A relativistic kinetic energy with a cubic potential on the line

(a) A particle on the line has H = √(p² + M²) + V with M = 0 and V = 2|x|³ − x² + 4|x| (ħ = c = 1). Enclose its lowest energy E₀ among odd states.
(b) As in (a), with V = 4|x|³ − x² + 4|x|.
(c) As in (a), with V = 9|x|³ − x² + 4|x|.

Bounds are rounded outwards (lower ones down, upper ones up), and Kato's constant is rounded down. Gaps and percentages come from the rounded numbers as printed.

(a) Writing ψ = xf(|x|) makes f a radial function in 3 dimensions, on which |p| acts as it does there. As e^(−t|p|) preserves positivity, Barta's |p| ≥ (|p|φ)/φ holds for φ > 0. On the Poisson kernel b(b² + x²)^(−2), and on its integral over b, |p| acts as −∂/∂b. Take x > 0, since all terms are even.

Kato's inequality has the constant 2/π > 5/8 here, so |p| ≥ (5/8)/x. With U = V + (5/8)/x,
  x(U − 31/10) = 2x⁴ − x³ + 4x² − 31x/10 + 5/8 = 2x²(x − 1/4)² + (31/8)(x − 2/5)² + 1/200 ≥ 0
so E₀ ≥ 31/10 = 3.1.

φ = (1/4 + x²)^(−1) gives |p| ≥ 1/(1/4 + x²). With U = V + 1/(1/4 + x²),
  (4x² + 1)(U − 63/16) = 8x⁵ − 4x⁴ + 18x³ − 67x²/4 + 4x + 1/16 = 8x³(x − 1/4)² + (35/2)x(x − 1/2)² + (3/4)(x − 1/4)² + 1/64 ≥ 0
so E₀ ≥ 63/16 > 3.93.

φ = (121/256 + x²)^(−2) gives |p| ≥ (33/16 − 16x²/11)/(121/256 + x²). With U = V + (33/16 − 16x²/11)/(121/256 + x²),
  (256x² + 121)(U − 43/10) = 512x⁵ − 256x⁴ + 1266x³ − 87679x²/55 + 484x + 77/10 = (x − 7/12)²(512x³ + 1024x²/3 + 1490x + 792/35) + 11212x²/2079 + 1219x/360 ≥ 0
so E₀ ≥ 43/10 = 4.3.

Upper bound. The state f = e^(−a²x²/2) has ⟨H⟩ = 2a/√π + 8/(√π·a³) − 3/(2a²) + 8/(√π·a). That is least near a = 2.27, and a = 5/2 gives E₀ ≤ 5/√π + 64/(125√π) − 6/25 + 16/(5√π) < 4.68.

So 4.30 ≤ E₀ ≤ 4.68, a gap of 8.2% of the height above M + min V (4.63). Numerically (uncertified) E₀ ≈ 4.625. On the same scale the lower bounds 3.10, 3.93 and 4.30 miss it by 33%, 15% and 7.0%, and the upper by 1.2%.

(b) Kato's inequality has the constant 2/π > 5/8 here, so |p| ≥ (5/8)/x. With U = V + (5/8)/x,
  x(U − 25/8) = 4x⁴ − x³ + 4x² − 25x/8 + 5/8 = 4x²(x − 1/8)² + (125/32)(x − 2/5)² + x²/32 ≥ 0
so E₀ ≥ 25/8 > 3.12.

φ = (4/25 + x²)^(−1) gives |p| ≥ (4/5)/(4/25 + x²). With U = V + (4/5)/(4/25 + x²),
  (25x² + 4)(U − 41/10) = 100x⁵ − 25x⁴ + 116x³ − 213x²/2 + 16x + 18/5 = (x − 9/20)²(100x³ + 65x² + 617x/4 + 160/9) + 997x²/720 + 1223x/1600 ≥ 0
so E₀ ≥ 41/10 = 4.1.

φ = (25/64 + x²)^(−2) gives |p| ≥ (15/8 − 8x²/5)/(25/64 + x²). With U = V + (15/8 − 8x²/5)/(25/64 + x²),
  (64x² + 25)(U − 227/50) = 256x⁵ − 64x⁴ + 356x³ − 10449x²/25 + 100x + 13/2 = x(x − 1/2)²(256x² + 192x + 484) + (441/26)(x − 13/21)² + 701x²/650 ≥ 0
so E₀ ≥ 227/50 = 4.54.

Upper bound. The state f = e^(−a²x²/2) has ⟨H⟩ = 2a/√π + 16/(√π·a³) − 3/(2a²) + 8/(√π·a). That is least near a = 2.57, and a = 5/2 gives E₀ ≤ 5/√π + 128/(125√π) − 6/25 + 16/(5√π) < 4.97.

So 4.54 ≤ E₀ ≤ 4.97, a gap of 8.7% of the height above M + min V (4.95). Numerically (uncertified) E₀ ≈ 4.947. On the same scale the lower bounds 3.12, 4.10 and 4.54 miss it by 37%, 17% and 8.2%, and the upper by 0.46%.

(c) Kato's inequality has the constant 2/π > 5/8 here, so |p| ≥ (5/8)/x. With U = V + (5/8)/x,
  x(U − 17/5) = 9x⁴ − x³ + 4x² − 17x/5 + 5/8 = (x − 1/3)²(9x² + 5x + 13/3) + 2(x − 4/15)² + 7/5400 ≥ 0
so E₀ ≥ 17/5 = 3.4.

φ = (1/9 + x²)^(−1) gives |p| ≥ (2/3)/(1/9 + x²). With U = V + (2/3)/(1/9 + x²),
  (9x² + 1)(U − 22/5) = 81x⁵ − 9x⁴ + 45x³ − 203x²/5 + 4x + 8/5 = (x − 2/5)²(81x³ + 279x²/5 + 75x + 10) + 42x³/25 + 59x²/125 ≥ 0
so E₀ ≥ 22/5 = 4.4.

φ = (9/25 + x²)^(−2) gives |p| ≥ (9/5 − 5x²/3)/(9/25 + x²). With U = V + (9/5 − 5x²/3)/(9/25 + x²),
  (25x² + 9)(U − 811/165) = 225x⁵ − 25x⁴ + 181x³ − 1909x²/11 + 36x + 42/55 = (x − 2/5)²(225x³ + 155x² + 269x + 41/55) + (886/55)(x − 1/5)² ≥ 0
so E₀ ≥ 811/165 > 4.91.

Upper bound. The state f = e^(−a²x²/2) has ⟨H⟩ = 2a/√π + 36/(√π·a³) − 3/(2a²) + 8/(√π·a). That is least near a = 3.01, and a = 3 gives E₀ ≤ 6/√π + 4/(3√π) − 1/6 + 8/(3√π) = 10/√π − 1/6 < 5.48.

So 4.91 ≤ E₀ ≤ 5.48, a gap of 10% of the height above M + min V (5.47). Numerically (uncertified) E₀ ≈ 5.467. On the same scale the lower bounds 3.40, 4.40 and 4.91 miss it by 38%, 20% and 10%, and the upper by 0.24%.